Temple's bound for H₆⁵⁺ as a piece of the face-centred cubic lattice

Nuclei 1–6, each of charge 1, are fixed at (0,1,0), (0,1,2), (1,0,0), (1,1,1), (2,0,1) and (2,2,1), in units of 3/√2. An electron in ℝ³, at distances r₁, …, r₆ from them, has H = −½Δ − 1/r₁ − … − 1/r₆ in atomic units. We enclose its ground energy E from a trial function's mean ⟨H⟩ and variance σ².

Bounds are rounded outwards (lower ones down, upper ones up), and gaps come from the printed numbers. Each basis's ⟨H⟩ and Eckart's numerator are rounded up, and ρ and Eckart's denominator down.

The point group C₂ makes the sites within {1,5} and {2,6} equivalent. The distances, which the sums use unrounded, are
site | to 1 | to 2 | to 3 | to 4 | to 5 | to 6 | others' charge/distance, summed | ⟨H⟩ in its 1s orbital
1 | 0 | 4.24 | 3 | 3 | 5.20 | 5.20 | 1.29 | −1.78
2 | 4.24 | 0 | 5.20 | 3 | 5.20 | 5.20 | 1.15 | −1.64
3 | 3 | 5.20 | 0 | 3 | 3 | 5.20 | 1.38 | −1.87
4 | 3 | 3 | 3 | 0 | 3 | 3 | 1.67 | −2.15

The ground state has no node, so the group leaves it unchanged, and all trial functions below are invariant too. If ρ is at most the next level of that symmetry, then ⟨(H−E)(H−ρ)⟩ ≥ 0, so E ≥ ⟨H⟩ − σ²/(ρ − ⟨H⟩) once ⟨H⟩ < ρ. Birman–Schwinger with N Sturmian shells on each of the 6 sites and a bounded tail certifies these floors under the first three such levels:
N | lowest | second | third | time
2 | −3.58 | −3.56 | −3.55 | 50 ms
4 | −2.33 | −2.14 | −2.05 | 60 ms
6 | −2.24 | −1.93 | −1.72 | 0.2 s
8 | −2.22 | −1.90 | −1.65 | 0.8 s
10 | −2.210 | −1.881 | −1.630 | 4.2 s
So take ρ = −1.89.

As a first trial function u, add up
2e^(−rᵢ²) for i = 1,5;
−e^(−0.12rᵢ²) + e^(−rᵢ²) for i = 2,6;
3e^(−r₃²);
5e^(−0.12r₄²) + 10e^(−r₄²).
With T = −½Δ and V = T − H, normalized u has ⟨T⟩ = 0.437, ⟨V⟩ = 2.576, ‖Tu‖² = 0.675, 2⟨Tu,Vu⟩ = 3.182 and ⟨V²⟩ = 7.460. So ⟨H⟩ is in [−2.139, −2.138] and σ² = ‖Hu‖² − ⟨H⟩² ≈ 0.675 − 3.182 + 7.460 − 4.572, from unrounded integrals, is at most 0.382, which gives E ≥ −2.139 − 0.382/0.248 ≥ −3.68.

Now give each site Gaussians with exponents 0.025×2.5ʲ, j = 0–31 for s, 1–10 for p, 1–6 for d and 2–4 for f, and keep their combinations of that symmetry; the interval integrals take 27 s. Temple uses the Ritz vector, and Lehmann's bound is Temple's maximized over the basis, which grows in j or in angular momentum, whichever gives the smaller σ². The split is the percentage of σ² within 0.12 of a site, from 0.12 to 1.2, and beyond 1.2 (uncertified).
basis | size | ⟨H⟩ | σ² ≤ | split | Temple | Lehmann | its gap/(−E)
s, j≤3 | 16 | −2.144 | 0.316 | 38/52/10 | −3.39 | −3.23 | 49%
s, j≤6 | 28 | −2.188 | 0.215 | 80/15/5 | −2.91 | −2.78 | 27%
s, j≤10 | 44 | −2.189 | 0.0590 | 67/14/19 | −2.39 | −2.37 | 8.2%
s, j≤15 | 64 | −2.1895 | 0.0240 | 18/35/47 | −2.270 | −2.249 | 2.7%
sp, j≤15 | 144 | −2.2039 | 0.00618 | 63/14/23 | −2.224 | −2.223 | 0.87%
sp, j≤20 | 164 | −2.20395 | 0.00289 | 21/30/49 | −2.2132 | −2.2112 | 0.33%
spd, j≤20 | 260 | −2.20458 | 0.000628 | 64/12/24 | −2.2066 | −2.2065 | 0.087%
spd, j≤25 | 280 | −2.204585 | 0.000272 | 17/28/55 | −2.20545 | −2.20534 | 0.034%
spdf, j≤25 | 340 | −2.204622 | 6.32×10⁻⁵ | 64/15/21 | −2.20483 | −2.20481 | 0.0085%
spdf, j≤31 | 364 | −2.2046228 | 2.59×10⁻⁵ | 12/36/52 | −2.204706 | −2.204687 | 0.0029%
In the last row Temple's bound is 2.59×10⁻⁵/0.315 ≈ 8.2×10⁻⁵ under ⟨H⟩, and beats the Sturmian floor −2.210.

Raising the top exponent from 6.1 to 238 divides σ² by 3.6 and lifts Temple's bound by 0.52, while the unrounded ⟨H⟩ moves by 0.001. A missing cusp costs variance in proportion to (charge × ψ)² at the site. The best ψ has |ψ| = 0.12 at {1,5}, |ψ| = 0.059 at {2,6}, |ψ| = 0.18 at {3} and |ψ| = 0.51 at {4}, which, counting every site, predicts shares of 9%, 2%, 10% and 79%; within 0.12 of the sites, the row s, j≤6 has 8%, 3%, 8% and 81% (rounded to total 100%).

Leaving out some of the 364 functions moves the two unrounded bounds as follows:
left out | ⟨H⟩ rises by | Lehmann falls by
j>10 | 5.8×10⁻⁶ | 0.11
exponents up to 0.0625 | 4.2×10⁻⁷ | 4.1×10⁻⁶
p | 0.00074 | 0.0083
d | 0.00043 | 0.0034
f | 3.8×10⁻⁵ | 0.00053
those on {1,5} | 0.0057 | 0.012
those on {2,6} | 0.0014 | 0.0035
those on {3} | 0.0059 | 0.0044
those on {4} | 0.051 | 0.075

The second level's floor from N = 2, −3.56, is under E itself and can't serve as ρ. With ρ = −2.14 from N = 4, Temple's last gap would be 0.00040 in place of 8.2×10⁻⁵. Lehmann's method with two levels under ρ = −1.63 gives E ≥ −2.204658. Its floor for the second level of this symmetry, with the second Ritz value, puts that level in [−1.87046, −1.87035], which is [0.33416, 0.33431] above E. By Eckart's inequality, at most (⟨H⟩ − E)/(ρ − E) ≤ 3.6×10⁻⁵/0.314 ≤ 0.00012 of the last Ritz vector's squared norm lies outside the true state. Altogether −2.204658 ≤ E ≤ −2.2046228.